Uncertainty principles compared for a quadratic-plus-quartic potential in three dimensions

(a) A particle in three dimensions has H = −∇² + V with V = 2r⁴ − 4r² (ħ²/2m = 1). E₀ is its lowest energy. Find which inequalities for the kinetic energy T bound E₀, and how well.
(b) As in (a), with V = 4r⁴ − 4r².
(c) As in (a), with V = 9r⁴ − 4r².

Bounds are rounded outwards (lower ones down, upper ones up). Gaps and percentages come from the rounded numbers as printed.

(a) The ground state has no node, so work among radial states. Here ∇²ψ = ψ″ + 2ψ′/r, with weight r².

The radial field r^q has divergence (q + 2)r^(q − 1), so Cauchy–Schwarz gives 4T⟨r^(2q)⟩ ≥ (q + 2)²⟨r^(q − 1)⟩². The power means ⟨r^k⟩^(1/k) grow with k.

Hardy, q = −1. T ≥ (1/4)⟨1/r²⟩, so H ≥ U = 2r⁴ − 4r² + 1/(4r²), and
  r²(U + 9/5) = 2r⁶ − 4r⁴ + 9r²/5 + 1/4 = (r² − 11/10)²(2r² + 3/40) + (13/40)(r² − 7/10)² ≥ 0
gives E₀ ≥ −9/5 = −1.8.

Coulomb, q = 0. With s = 1/⟨1/r⟩, T ≥ 1/s². But ⟨r²⟩ ≥ s² points the wrong way for −4r², so the minimum of 2s⁴ − 4s² + 1/s², about −1.088, is not shown to be a bound.

Heisenberg, q = 1. With s = √⟨r²⟩, T ≥ 9/(4s²), while ⟨r⁴⟩ ≥ s⁴ and ⟨r²⟩ = s². So ⟨H⟩ ≥ F = 2s⁴ − 4s² + 9/(4s²), and
  s²(F + 1/10) = 2s⁶ − 4s⁴ + s²/10 + 9/4 = 2s²(s² − 13/10)² + (6/5)(s² − 41/30)² + 13/1500 ≥ 0
gives E₀ ≥ −1/10 = −0.1.

Upper bound. The mean energy of any trial state is at least E₀. The state ψ = e^(−ar²/2) has ⟨rⁿ⁺²⟩/⟨rⁿ⟩ = (n + 3)/(2a), and kinetic energy 3a/2. So ⟨H⟩ = 3a/2 + 15/(2a²) − 6/a, which has a minimum near a = 1.56, and a = 3/2 gives E₀ ≤ 9/4 + 10/3 − 4 = 19/12 < 1.59.

A more flexible state does better. Take ψ = (1 + 3r²/2)φ with φ = e^(−5r²/4), so that ψ′/φ = r/2 − 15r³/4. Averaging over the normalized φ², ⟨rⁿ⁺²⟩/⟨rⁿ⟩ = (n + 3)/5, so ⟨r²⟩ = 3/5, ⟨r⁴⟩ = 3/5, ⟨r⁶⟩ = 21/25 and ⟨r⁸⟩ = 189/125. Then
  norm = ⟨9r⁴/4 + 3r² + 1⟩ = 27/20 + 9/5 + 1 = 83/20
  kinetic = ⟨225r⁶/16 − 15r⁴/4 + r²/4⟩ = 189/16 − 9/4 + 3/20 = 777/80
  potential = ⟨9r⁸/2 − 3r⁶ − 10r⁴ − 4r²⟩ = 1701/250 − 63/25 − 6 − 12/5 = −1029/250
and E₀ ≤ (777/80 − 1029/250)/(83/20) = 11193/8300 < 1.35.

So −0.10 ≤ E₀ ≤ 1.35, a gap of 44% of the zero-point energy (3.32). Numerically (uncertified) E₀ ≈ 1.323. On the same scale the lower bounds −1.80 and −0.10 miss it by 94% and 43%, and the upper bounds 1.59 and 1.35 by 8.0% and 0.81%.

(b) Hardy, q = −1. T ≥ (1/4)⟨1/r²⟩, so H ≥ U = 4r⁴ − 4r² + 1/(4r²), and
  r²(U + 7/12) = 4r⁶ − 4r⁴ + 7r²/12 + 1/4 = (r² − 7/12)²(4r² + 2/3) + 5/216 ≥ 0
gives E₀ ≥ −7/12 > −0.584.

Coulomb, q = 0. With s = 1/⟨1/r⟩, T ≥ 1/s². But ⟨r²⟩ ≥ s² points the wrong way for −4r², so the minimum of 4s⁴ − 4s² + 1/s², about 0.5814, is not shown to be a bound.

Heisenberg, q = 1. With s = √⟨r²⟩, T ≥ 9/(4s²), while ⟨r⁴⟩ ≥ s⁴ and ⟨r²⟩ = s². So ⟨H⟩ ≥ F = 4s⁴ − 4s² + 9/(4s²), and
  s²(F − 17/8) = 4s⁶ − 4s⁴ − 17s²/8 + 9/4 = 4s²(s² − 7/8)² + 3(s² − 83/96)² + 23/3072 ≥ 0
gives E₀ ≥ 17/8 = 2.125.

Upper bound. The state ψ = e^(−ar²/2) has ⟨rⁿ⁺²⟩/⟨rⁿ⟩ = (n + 3)/(2a), and kinetic energy 3a/2. So ⟨H⟩ = 3a/2 + 15/a² − 6/a, which has a minimum near a = 2.23, and a = 2 gives E₀ ≤ 3 + 15/4 − 3 = 15/4 = 3.75.

A more flexible state does better. Take ψ = (1 + 3r²/2)φ with φ = e^(−7r²/4), so that ψ′/φ = −21r³/4 − r/2. Averaging over the normalized φ², ⟨rⁿ⁺²⟩/⟨rⁿ⟩ = (n + 3)/7, so ⟨r²⟩ = 3/7, ⟨r⁴⟩ = 15/49, ⟨r⁶⟩ = 15/49 and ⟨r⁸⟩ = 135/343. Then
  norm = ⟨9r⁴/4 + 3r² + 1⟩ = 135/196 + 9/7 + 1 = 583/196
  kinetic = ⟨441r⁶/16 + 21r⁴/4 + r²/4⟩ = 135/16 + 45/28 + 3/28 = 1137/112
  potential = ⟨9r⁸ + 3r⁶ − 8r⁴ − 4r²⟩ = 1215/343 + 45/49 − 120/49 − 12/7 = 102/343
and E₀ ≤ (1137/112 + 102/343)/(583/196) = 57345/16324 < 3.513.

So 2.125 ≤ E₀ ≤ 3.513, a gap of 31% of the zero-point energy (4.49). Numerically (uncertified) E₀ ≈ 3.4890. On the same scale the lower bounds −0.584 and 2.125 miss it by 91% and 30%, and the upper bounds 3.750 and 3.513 by 5.8% and 0.53%.

(c) Hardy, q = −1. T ≥ (1/4)⟨1/r²⟩, so H ≥ U = 9r⁴ − 4r² + 1/(4r²), and
  r²(U − 2/5) = 9r⁶ − 4r⁴ − 2r²/5 + 1/4 = 9r²(r² − 1/3)² + 2(r² − 7/20)² + 1/200 ≥ 0
gives E₀ ≥ 2/5 = 0.4.

Coulomb, q = 0. With s = 1/⟨1/r⟩, T ≥ 1/s². But ⟨r²⟩ ≥ s² points the wrong way for −4r², so the minimum of 9s⁴ − 4s² + 1/s², about 2.236, is not shown to be a bound.

Heisenberg, q = 1. With s = √⟨r²⟩, T ≥ 9/(4s²), while ⟨r⁴⟩ ≥ s⁴ and ⟨r²⟩ = s². So ⟨H⟩ ≥ F = 9s⁴ − 4s² + 9/(4s²), and
  s²(F − 114/25) = 9s⁶ − 4s⁴ − 114s²/25 + 9/4 = (s² − 3/5)²(9s² + 5) + (9/5)(s² − 1/2)² ≥ 0
gives E₀ ≥ 114/25 = 4.56.

Upper bound. The state ψ = e^(−ar²/2) has ⟨rⁿ⁺²⟩/⟨rⁿ⟩ = (n + 3)/(2a), and kinetic energy 3a/2. So ⟨H⟩ = 3a/2 + 135/(4a²) − 6/a, which has a minimum near a = 3.18, and a = 3 gives E₀ ≤ 9/2 + 15/4 − 2 = 25/4 = 6.25.

A more flexible state does better. Take ψ = (1 + 3r²/2)φ with φ = e^(−9r²/4), so that ψ′/φ = −27r³/4 − 3r/2. Averaging over the normalized φ², ⟨rⁿ⁺²⟩/⟨rⁿ⟩ = (n + 3)/9, so ⟨r²⟩ = 1/3, ⟨r⁴⟩ = 5/27, ⟨r⁶⟩ = 35/243 and ⟨r⁸⟩ = 35/243. Then
  norm = ⟨9r⁴/4 + 3r² + 1⟩ = 5/12 + 1 + 1 = 29/12
  kinetic = ⟨729r⁶/16 + 81r⁴/4 + 9r²/4⟩ = 105/16 + 15/4 + 3/4 = 177/16
  potential = ⟨81r⁸/4 + 18r⁶ − 3r⁴ − 4r²⟩ = 35/12 + 70/27 − 5/9 − 4/3 = 391/108
and E₀ ≤ (177/16 + 391/108)/(29/12) = 6343/1044 < 6.076.

So 4.560 ≤ E₀ ≤ 6.076, a gap of 23% of the zero-point energy (6.50). Numerically (uncertified) E₀ ≈ 6.0578. On the same scale the lower bounds 0.400 and 4.560 miss it by 87% and 23%, and the upper bounds 6.250 and 6.076 by 3.0% and 0.28%.